Building the Kantorovich potential of five electrons on 11 sites of a kagome lattice

A finite lattice model has five electrons, at most one per site. Along two unit vectors at 60°, the sites are A (1,0), B (2,0), C (3,0), D (2,1), E (4,1), F (0,2), G (1,2), H (2,2), J (3,2), K (0,3), L (0,4):

  A B C
     D   E
  F G H J
   K
    L

The screened pair energy 120 exp(−r/5)/r is rounded to w = 98, 49, 40, 27, 22, 17, 16 at squared distances r² = 1, 3, 4, 7, 9, 12, 13. The mean occupations are ρ = A 0.3, B 0.45, C 0.45, D 0.7, E 0.25, F 0.45, G 0.65, H 0.65, J 0.4, K 0.45, L 0.25. A plan is a mixture of configurations (lists of occupied sites) with these means, and V is the least mean repulsion of any plan. No quantum state with these occupations has less.

The pair energies are
   B  C  D  E  F  G  H  J  K  L
A 98 40 49 16 49 40 27 17 27 16
B    98 98 27 40 49 40 27 27 17
C       98 49 27 40 49 40 22 16
D          40 49 98 98 49 40 27
E             16 27 49 98 17 16
F                98 40 22 98 40
G                   98 40 98 49
H                      98 49 40
J                         27 27
K                            98

Given any potential u on the sites, call a configuration's repulsion minus its sum of u its net energy. If c is the lowest of the 462 net energies, averaging gives V ≥ c + Σ u_i ρ_i. Start from u = 0. The lowest configuration is ACEFL, so V ≥ c = 40 + 16 + 49 + 16 + 49 + 27 + 16 + 16 + 16 + 40 = 285.

If every lowest configuration has at most k electrons in a set S, but ρ(S) > k, raising u on S by δ gains δ(ρ(S) − k), until a fuller configuration ties. Each step scans many sets for an S with a large gain. It lists the configurations that are lowest, then one that ties with them soonest and its present net energy. A site written twice counts double, and is raised by 2δ.
1. S = CDFGHK has ρ = 3.35 but gets 2 from ACEFL. CEFHL has 3 there, at 342, so δ = 57. Now u = (0, 0, 57, 57, 0, 57, 57, 57, 0, 57, 0), c = 171, V ≥ 361.95.
2. S = BDGHJ has ρ = 2.85 but gets at most 1 from ACEFL, CEFHL. ACGJL has 2 there, at 325 − 57 − 57 = 211, so δ = 40. Now u = (0, 40, 57, 97, 0, 57, 97, 97, 40, 57, 0), c = 131, V ≥ 435.95.
3. S = DGH has ρ = 2 but gets 1 from ACGJL, BEFHL, CEFHL. ADEHK has 2 there, at 412 − 97 − 97 − 57 = 161, so δ = 30. Now u = (0, 40, 57, 127, 0, 57, 127, 127, 40, 57, 0), c = 101, V ≥ 465.95.
4. S = BDFGHJK has ρ = 3.75 but gets at most 3 from ACGJL, ADEHK, BEFHL, CEFHL. BEFHK has 4 there, at 403 − 40 − 57 − 127 − 57 = 122, so δ = 21. Now u = (0, 61, 57, 148, 0, 78, 148, 148, 61, 78, 0), c = 38, V ≥ 481.7.
5. S = BCDG has ρ = 2.25 but gets 1 from ADEHK, BEFHK, BEFHL. BEGHK has 2 there, at 481 − 61 − 148 − 148 − 78 = 46, so δ = 8. Now u = (0, 69, 65, 156, 0, 78, 156, 148, 61, 78, 0), c = 30, V ≥ 491.7.
6. S = ABCDGHL has ρ = 3.45 but gets at most 3 from ADEHK, BEFHK, BEFHL, BEGHK. CDFHL has 4 there, at 484 − 65 − 156 − 78 − 148 = 37, so δ = 7. Now u = (7, 76, 72, 163, 0, 78, 163, 155, 61, 78, 7), c = 9, V ≥ 494.85.
7. S = ABDFGJ has ρ = 2.95 but gets 2 from ADEHK, BEFHL, BEGHK, CDFHL. ACGJK has 3 there, at 391 − 7 − 72 − 163 − 61 − 78 = 10, so δ = 1. Now u = (8, 77, 72, 164, 0, 79, 164, 155, 62, 78, 7), c = 7, V ≥ 495.8.
8. S = ABCDFGHK has ρ = 4.1 but gets at most 4 from ACGJK, ADEHK, ADGJL, BDFHL, BDFJL, BDGJL, BEFHL, BEGHK, CDFHL. ACGHK has 5 there, at 490 − 8 − 72 − 164 − 155 − 78 = 13, so δ = 6. Now u = (14, 83, 78, 170, 0, 85, 170, 161, 62, 84, 7), c = −17, V ≥ 496.4.
9. S = ABCDEFGHJ has ρ = 4.3 but gets 4 from ACGHK, ACGJK, ADEHK, BDFHL, BEGHK, CDFHL. BEFGH has 5 there, at 484 − 83 − 85 − 170 − 161 = −15, so δ = 2. Now u = (16, 85, 80, 172, 2, 87, 172, 163, 64, 84, 7), c = −25, V ≥ 497.
10. S = CDEGHJ has ρ = 3.1 but gets at most 3 from ACGHK, ACGJK, ADEHK, BDFHL, BEFGH, BEGHK, CDFHL. CDGJK has 4 there, at 552 − 80 − 172 − 172 − 64 − 84 = −20, so δ = 5. Now u = (16, 85, 85, 177, 7, 87, 177, 168, 69, 84, 7), c = −40, V ≥ 497.5.
11. S = ABDGHJL has ρ = 3.4 but gets 3 from ACGHK, ACGJK, ADEHK, BEFGH, BEGHK, CDFHL, CDGJK. BDGJK has 4 there, at 553 − 85 − 177 − 177 − 69 − 84 = −39, so δ = 1. Now u = (17, 86, 85, 178, 7, 87, 178, 169, 70, 84, 8), c = −43, V ≥ 497.9.
12. S = HJ has ρ = 1.05 but gets 1 from ACGHK, ACGJK, ADEHK, BDGJK, BEFGH, BEGHK, CDFHL, CDGJK. BFGHJ has 2 there, at 552 − 86 − 87 − 178 − 169 − 70 = −38, so δ = 5. Now u = (17, 86, 85, 178, 7, 87, 178, 174, 75, 84, 8), c = −48, V ≥ 498.15.
13. S = ADFG has ρ = 2.1 but gets at most 2 from ACGHK, ACGJK, ADEHK, BDGJK, BEFGH, BEGHK, BFGHJ, CDFHL, CDGJK. ADGJK has 3 there, at 485 − 17 − 178 − 178 − 75 − 84 = −47, so δ = 1. Now u = (18, 86, 85, 179, 7, 88, 179, 174, 75, 84, 8), c = −50, V ≥ 498.25.
14. S = ABCDEGHJL has ρ = 4.1 but gets 4 from ACGHK, ACGJK, ADEHK, ADGJK, BDGJK, BEFGH, BFGHJ, CDFHL, CDGJK. ACGHL has 5 there, at 415 − 18 − 85 − 179 − 174 − 8 = −49, so δ = 1. Now u = (19, 87, 86, 180, 8, 88, 180, 175, 76, 84, 9), c = −54, V ≥ 498.35.
15. S = AABBCCDDEFGHJ has ρ = 6.2 but gets 6 from ACGHK, ACGHL, ACGJK, ADEHK, ADGJK, BDGJK, BEFGH, BFGHJ, CDFHL, CDGJK. CDFGJ has 7 there, at 561 − 86 − 180 − 88 − 180 − 76 = −49, so δ = 5. Now u = (29, 97, 96, 190, 13, 93, 185, 180, 81, 84, 9), c = −84, V ≥ 499.35.
16. S = AABBCDF has ρ = 3.1 but gets at most 3 from ACGHK, ACGHL, ACGJK, ADEHK, ADGJK, BDGJK, BEFGH, BFGHJ, CDFGJ, CDFHL, CDGJK. ACDHK has 4 there, at 499 − 29 − 96 − 190 − 180 − 84 = −80, so δ = 4. Now u = (37, 105, 100, 194, 13, 97, 185, 180, 81, 84, 9), c = −96, V ≥ 499.75.

The lowest configurations can now be mixed into ρ, and such a plan attains the bound:
probability | configuration | repulsion | sum of u
0.25 | BDGJK | 98 + 49 + 27 + 27 + 98 + 49 + 40 + 40 + 98 + 27 = 553 | 649
0.15 | BEFGH | 27 + 40 + 49 + 40 + 16 + 27 + 49 + 98 + 40 + 98 = 484 | 580
0.15 | CDFHL | 98 + 27 + 49 + 16 + 49 + 98 + 27 + 40 + 40 + 40 = 484 | 580
0.1 | ACGHL | 40 + 40 + 27 + 16 + 40 + 49 + 16 + 98 + 49 + 40 = 415 | 511
0.1 | ADEHK | 49 + 16 + 27 + 27 + 40 + 98 + 40 + 49 + 17 + 49 = 412 | 508
0.1 | CDFGJ | 98 + 27 + 40 + 40 + 49 + 98 + 49 + 98 + 22 + 40 = 561 | 657
0.05 | ACDHK | 40 + 49 + 27 + 27 + 98 + 49 + 22 + 98 + 40 + 49 = 499 | 595
0.05 | ACGHK | 40 + 40 + 27 + 27 + 40 + 49 + 22 + 98 + 98 + 49 = 490 | 586
0.05 | BDFHJ | 98 + 40 + 40 + 27 + 49 + 98 + 49 + 40 + 22 + 98 = 561 | 657
Hence V = 0.25·553 + 0.15·484 + 0.15·484 + 0.1·415 + 0.1·412 + 0.1·561 + 0.05·499 + 0.05·490 + 0.05·561 = 499.75, which is 129.92 below the mean field, Σ_{i<j} w_ij ρ_i ρ_j = 629.67. Relative to that 129.92, the gap was 165% initially, 14% after step 4, 2.6% after step 8, 1.2% after step 12 and 0.31% after step 15.

An error in the potential leaves the bound valid, at this price:
change | a lowest configuration | change in c | change in Σ u_i ρ_i | loss
u_D + 5 | ACDHK | −5 | 3.5 | 1.5
u_D − 5 | ACGHK | 0 | −3.5 | 3.5
u_H + 5 | ACDHK | −5 | 3.25 | 1.75
u_H − 5 | ACGJK | 0 | −3.25 | 3.25
u_C + 5 | ACDHK | −5 | 2.25 | 2.75
u_C − 5 | ADEHK | 0 | −2.25 | 2.25
u_K + 5 | ACDHK | −5 | 2.25 | 2.75
u_K − 5 | ACGHL | 0 | −2.25 | 2.25